Delsarte–Yudin and Cohn–Woo three-point bounds for 30 particles on the sphere S⁷ with the Gaussian core exp(−4r²)

N = 30 classical particles lie on the unit sphere in ℝ⁸, and r is the chord between two. The energy E sums exp(−4r²) over all 435 pairs, and E₀ is its minimum.

Bounds are rounded outwards (lower ones down, upper ones up). The percentages that pairs and triples leave or close come from the printed bounds.

With t = x·y = 1 − r²/2, a pair has f(t) = exp(8t − 8). The zonal polynomials of S⁷ are P₁ = t, P₂ = (8t² − 1)/7, P₃ = (10t³ − 3t)/7, P₄ = (40t⁴ − 20t² + 1)/21, … By the addition theorem, each structure factor S_k = 1 + (1/15) Σ_pairs P_k(t) is a sum of squares. For h = Σ c_k P_k,
E = 450 c₀ − 15 h(1) + Σ_pairs (f − h) + 15 Σ_(k≥1) c_k S_k,
so E₀ ≥ 450 c₀ − 15 h(1) if h ≤ f and c₁, c₂, … ≥ 0.

Where should h touch f? The uniform moments are ⟨t^j⟩ = 0, 1/8, 0, 3/80, … If S₁ to S_m vanished, a particle's 29 partners would have Σ t^j = 30⟨t^j⟩ − 1 = −1, 11/4, −1, 1/8, … up to j = m. Rule m, the Gauss or Radau quadrature for these sums, puts w partners at each root t of a polynomial. As f's derivatives are nonnegative, its Hermite interpolant there is an h ≤ f. Each has c_k ≥ 0, and proves E₀ ≥ 15 Σ w f. The last column is the rule's own 1 + Σ w P_(m+1)(t), which no real configuration can make negative. All entries are calculated from the unrounded t and w.
m | polynomial | t (w) | f(t) | lower bound | S_(m+1)
1 | 29t + 1 | −1/29 (29) | 0.0002546 | 0.110 | −3.1
2 | (t + 1)(16t − 1) | −1 (2.65), 1/16 (26.35) | 1.125×10⁻⁷, 0.0005531 | 0.218 | −2.3
3 | 12t² + 4t − 1 | −1/2 (8.75), 1/6 (20.25) | 6.144×10⁻⁶, 0.001273 | 0.3873 | 0.83
At m = 4 the rule needs w = −2.5 at t = −1. Rule 3 has S₅ = 1.9, S₆ = 1.0, S₇ = 0.47, S₈ = 1.1, S₉ = 1.2, and nothing negative up to k = 16, so by duality those degrees add nothing.

For an explicit h of degree 3, round the nodes to −0.5, −0.5, 0.15, 0.15 (doubled where h is tangent). Calculated unrounded and shown to 6 decimals, f's divided differences are
order 0: 0.000006, 0.000006, 0.001114, 0.001114
order 1: 0.000049, 0.001704, 0.00891
order 2: 0.002546, 0.011086
order 3: 0.013139
h = 0.000006 + 0.000049(t + 0.5) + 0.002546(t + 0.5)² + 0.013139(t + 0.5)²(t − 0.15)
= 0.000175 + 0.003909t + 0.013714t² + 0.013139t³
= 0.001889 + 0.007851 P₁ + 0.012 P₂ + 0.009197 P₃.
Here f − h = (t + 0.5)²(t − 0.15)² f⁽⁴⁾(ξ)/24 ≥ 0, h(1) = 0.030937 and E₀ ≥ 0.385.

Could real particles follow rule 3? Call its shells A, B. The polynomials ℓ_a = Σ ℓ_ak P_k that are 1 on shell a and 0 on the others are 0.25 − 1.5 P₁, 0.75 + 1.5 P₁. Sums of their products would be uniform averages, so a pair in shell c, at t, would carry 30 Σ ℓ_ak ℓ_bk P_k(t)/n_k − ℓ_a(1)δ_bc − ℓ_b(1)δ_ac triangles with the other sides a and b, where n_k = 1, 8 counts harmonics. The table uses the unrounded t and ℓ.
ab on c | Gram determinant | count
AA on A | 0 | 0.156
AB on A | 0.556 | 7.594
BB on A | 0.667 | 12.656
AA on B | 0.556 | 3.281
AB on B | 0.667 | 5.469
BB on B | 0.926 | 13.781
The counts aren't all integers. About one particle, each of its B partners would see others at azimuthal cosines −0.543 (×5.469), 0.143 (×13.781), so (from the unrounded values) their structure factors on S⁶ would start 0, 0, 0.25, 1.07, 1.83, 0.83.

For three distinct particles x, y, z let u = x·y, v = x·z, p = y·z − uv and q = (1 − u²)(1 − v²). The zonal polynomials of the azimuths about x become Q₀ = 1, Q₁ = p, Q₂ = (7p² − q)/6, Q₃ = (3p³ − pq)/2, Q₄ = (33p⁴ − 18p²q + q²)/16, Q₅ = (143p⁵ − 110p³q + 15pq²)/48, … Averaged over triples, M_k[i, j] = 28⟨u^i v^j Q_k⟩ + ⟨u^(i+j) (1 − u²)^k⟩ is positive semidefinite, by the same addition theorem, and the Gram determinant requires q ≥ p². A semidefinite program adds this up to total degree D, and interval arithmetic verifies its bound.
D | moments | nearest shells t (w) with w > 0.06, uncertified | lower bound | seconds
6 | 22 | −0.5 (8.8), 0.17 (20.3) | no gain | 0.3
8 | 40 | −0.5 (8.8), 0.17 (20.3) | no gain | 0.5
10 | 66 | −0.5 (8.8), 0.17 (20.3) | no gain | 0.9
12 | 101 | −0.5 (8.8), 0.17 (20.3) | no gain | 2.5

The best of 1000 numerical descents has, numerically, 6 kinds of site (8 + 8 + 4 + 4 + 4 + 2), with t from −0.614 to 0.232. Its verified energy gives 0.3873 ≤ E₀ ≤ 0.4103. Pairs alone leave 5.6% of the upper bound. Triples close 0% of that at D = 6, 0% at D = 8, 0% at D = 10 and 0% at D = 12, leaving 5.6%.